3 spin-polarized fermions with Coulomb and harmonic forces in 3D

In the 3D continuum (ħ = 1), 3 spin-polarized fermions have H = Σ pᵢ²/2 + Σ (−1/rᵢⱼ + 2rᵢⱼ²), with 3 pairs. Bound the lowest energy E at zero total momentum.

Final and intermediate bounds are rounded outwards (lower ones down, upper ones up), with their coefficients rounded in the safe direction. Gaps come from the printed numbers.

1. Hall and Post's identity. At zero total momentum Σ pᵢ² = Σ (pᵢ − pⱼ)²/3, so H is 2/3 of a sum over pairs of h = −∇² − 3/(2r) + 3r². All 3 pairs are odd in r.

2. A Coulomb envelope. Positive powers of r are convex in 1/r, so they lie above their tangents, and −∇² − g/r ≥ −g²/(2ℓ + 2)² at angular momentum ℓ.
Touching at r = 1, h ≥ −∇² + 9 − 7.5/r ≥ 9 − 7.5²/16 ≥ 5.4843 for odd pairs.
So E ≥ 2·5.4843 ≥ 10.968.

3. Local energies. If φu > 0 and Q = r(h − ε)(φu)/φ ≥ 0, then h ≥ ε at that angular momentum, by Barta's inequality. The polynomial u is the series solution of Q = 0, cut off and rounded down.
Odd pairs are lowest at ℓ = 1.
ε = 6.97, φ = r·exp(−0.89r − 0.69r²): Q = −ru″ − (4 − 1.78r − 2.76r²)u′ + (2.06 − 0.8621r − 2.4564r² + 1.0956r³)u.
Then u = 1 + 0.515r gives Q ≥ 1.115r − 1.479r² − 0.1695r³ + 0.5642r⁴ ≥ r(r − 1.041)²(1.0051 + 0.5642r), term by term.
ε = 7.06, φ = r·exp(−1.3r − 0.69r²): Q = −ru″ − (4 − 2.6r − 2.76r²)u′ + (3.7 − 1.85r − 3.588r² + 1.0956r³)u.
Then u = 1 + 0.925r + 0.397r² gives Q ≥ 0.0075r + 0.7870r² − 0.7664r³ − 0.4111r⁴ + 0.4349r⁵ ≥ r²(r − 1.15)²(0.5891 + 0.4349r), term by term.
ε = 7.09, φ = r·exp(−1.6r − 0.69r²): Q = −ru″ − (4 − 3.2r − 2.76r²)u′ + (4.9 − 2.75r − 4.416r² + 1.0956r³)u.
Then u = 1 + 1.22r + 0.713r² + 0.202r³ gives Q ≥ 0.02 + 0.002r + 0.0171r² + 0.6120r³ − 0.6950r⁴ − 0.1109r⁵ + 0.2213r⁶ ≥ r³(r − 1.204)²(0.42199 + 0.2213r), term by term.
ε = 7.117, φ = r·exp(−1.9r − 0.69r²): Q = −ru″ − (4 − 3.8r − 2.76r²)u′ + (6.1 − 3.827r − 5.244r² + 1.0956r³)u.
Then u = 1 + 1.525r + 1.127r² + 0.4760r³ + 0.1191r⁴ gives Q ≥ 0.0005r + 0.000725r² + 0.001711r³ + 0.41726r⁴ − 0.40234r⁵ − 0.10306r⁶ + 0.13048r⁷ ≥ r⁴(r − 1.311)²(0.23905 + 0.13048r), term by term.
The first polynomial gives E ≥ 2·6.97 = 13.94, and the last E ≥ 2·7.117 = 14.234.

4. A trial state. Fill the unit oscillator's orbitals, labelled by Cartesian quanta: (0,0,0) (1,0,0) (0,1,0) for all spins parallel. The pair distribution follows from the form factors ⟨a|e^(ik·r)|b⟩, quoted without e^(−x/2), where x = k²/2. Each mode contributes the Laguerre polynomial Lₙ(y) on the diagonal, and the squared modulus (m!/n!)y^(n−m)[Lₘ^(n−m)(y)]² between m < n quanta, with y half the square of that component of k. The squared form factors between different orbitals average to x/3 for (0,0,0)(1,0,0), (0,0,0)(0,1,0); x²/15 for (1,0,0)(0,1,0).
Averaged over directions, the square of the diagonal form factors' sum is 9 − 4x + 8x²/15.
Exchange removes the sum of all squared moduli, 3 + 8x²/15.
Halving the rest, Σ⟨e^(ik·rᵢⱼ)⟩ = (3 − 2x)e^(−x). By Fourier transformation, xʲe^(−x) adds to ⟨rˢ⟩ the Gaussian's value times (−s/2)(1 − s/2)…(j − 1 − s/2).
In Σ⟨1/rᵢⱼ⟩ the powers of x count as 1, 1/2 times √(2/π), which gives (3 − 1)·√(2/π) ≥ 1.5957.
In Σ⟨rᵢⱼ²⟩ the powers of x count as 1, −1 times 3, which gives (3 + 2)·3 = 15.
No particle can lose a quantum, so the centre of mass is in its ground state, and the relative motion has the oscillator energy 2 + 3 = 5, half of it kinetic.

5. The upper bound. Stretching that state by t gives ⟨H⟩ ≤ 5/(2t²) − 1.5957/t + 30t². At t = 0.514, E ≤ 14.285.

Result: 14.234 ≤ E ≤ 14.285. Relative to the trial state's kinetic energy, (5/2)/0.514² ≈ 9.46, the gaps are 35.1% (Coulomb envelope), 3.6% (first polynomial) and 0.54% (last polynomial). The pair's numerical solution, which guided each ε, would give 14.266 (uncertified).

Second case. 3 spin-polarized fermions have H = Σ pᵢ²/2 + Σ (−1/rᵢⱼ + 8rᵢⱼ²), with 3 pairs.

1. Hall and Post's identity. At zero total momentum Σ pᵢ² = Σ (pᵢ − pⱼ)²/3, so H is 2/3 of a sum over pairs of h = −∇² − 3/(2r) + 12r². All 3 pairs are odd in r.

2. A Coulomb envelope.
Touching at r = 0.73, h ≥ −∇² + 19.1844 − 10.836408/r ≥ 19.1844 − 10.836408²/16 ≥ 11.845 for odd pairs.
So E ≥ 2·11.845 = 23.69.

3. Local energies.
Odd pairs are lowest at ℓ = 1.
ε = 14.7, φ = r·exp(−1.3r − 1.3r²): Q = −ru″ − (4 − 2.6r − 5.2r²)u′ + (3.7 − 3.39r − 6.76r² + 5.24r³)u.
Then u = 1 + 0.925r gives Q ≥ 2.437r − 5.086r² − 1.013r³ + 4.847r⁴ ≥ r(r − 0.666)²(5.443 + 4.847r), term by term.
ε = 14.96, φ = r·exp(−2r − 1.3r²): Q = −ru″ − (4 − 4r − 5.2r²)u′ + (6.5 − 5.96r − 10.4r² + 5.24r³)u.
Then u = 1 + 1.625r + 1.110r² gives Q ≥ 0.0025r + 4.46r² − 6.7316r³ − 3.029r⁴ + 5.8164r⁵ ≥ r²(r − 0.82)²(6.50 + 5.8164r), term by term.
ε = 15.05, φ = r·exp(−2.5r − 1.3r²): Q = −ru″ − (4 − 5r − 5.2r²)u′ + (8.5 − 8.3r − 13r² + 5.24r³)u.
Then u = 1 + 2.12r + 2.03r² + 0.999r³ gives Q ≥ 0.02 + 0.02r + 0.001r² + 5.419r³ − 7.989r⁴ − 2.350r⁵ + 5.234r⁶ ≥ r³(r − 0.88)²(6.86 + 5.234r), term by term.
ε = 15.12, φ = r·exp(−2.9r − 1.3r²): Q = −ru″ − (4 − 5.8r − 5.2r²)u′ + (10.1 − 10.53r − 15.08r² + 5.24r³)u.
Then u = 1 + 2.525r + 2.961r² + 1.984r³ + 0.7620r⁴ gives Q ≥ 0.0075r + 0.00345r² + 0.00207r³ + 4.0126r⁴ − 6.5774r⁵ − 1.0948r⁶ + 3.9928r⁷ ≥ r⁴(r − 0.84)²(5.61 + 3.9928r), term by term.
The first polynomial gives E ≥ 2·14.7 = 29.4, and the last E ≥ 2·15.12 = 30.24.

4. A trial state. As in the last case.

5. The upper bound. Stretching that state by t gives ⟨H⟩ ≤ 5/(2t²) − 1.5957/t + 120t². At t = 0.37, E ≤ 30.38.

Result: 30.24 ≤ E ≤ 30.38. Relative to the trial state's kinetic energy, (5/2)/0.37² ≈ 18.3, the gaps are 36.6% (Coulomb envelope), 5.4% (first polynomial) and 0.77% (last polynomial). The pair's numerical solution would give 30.36 (uncertified).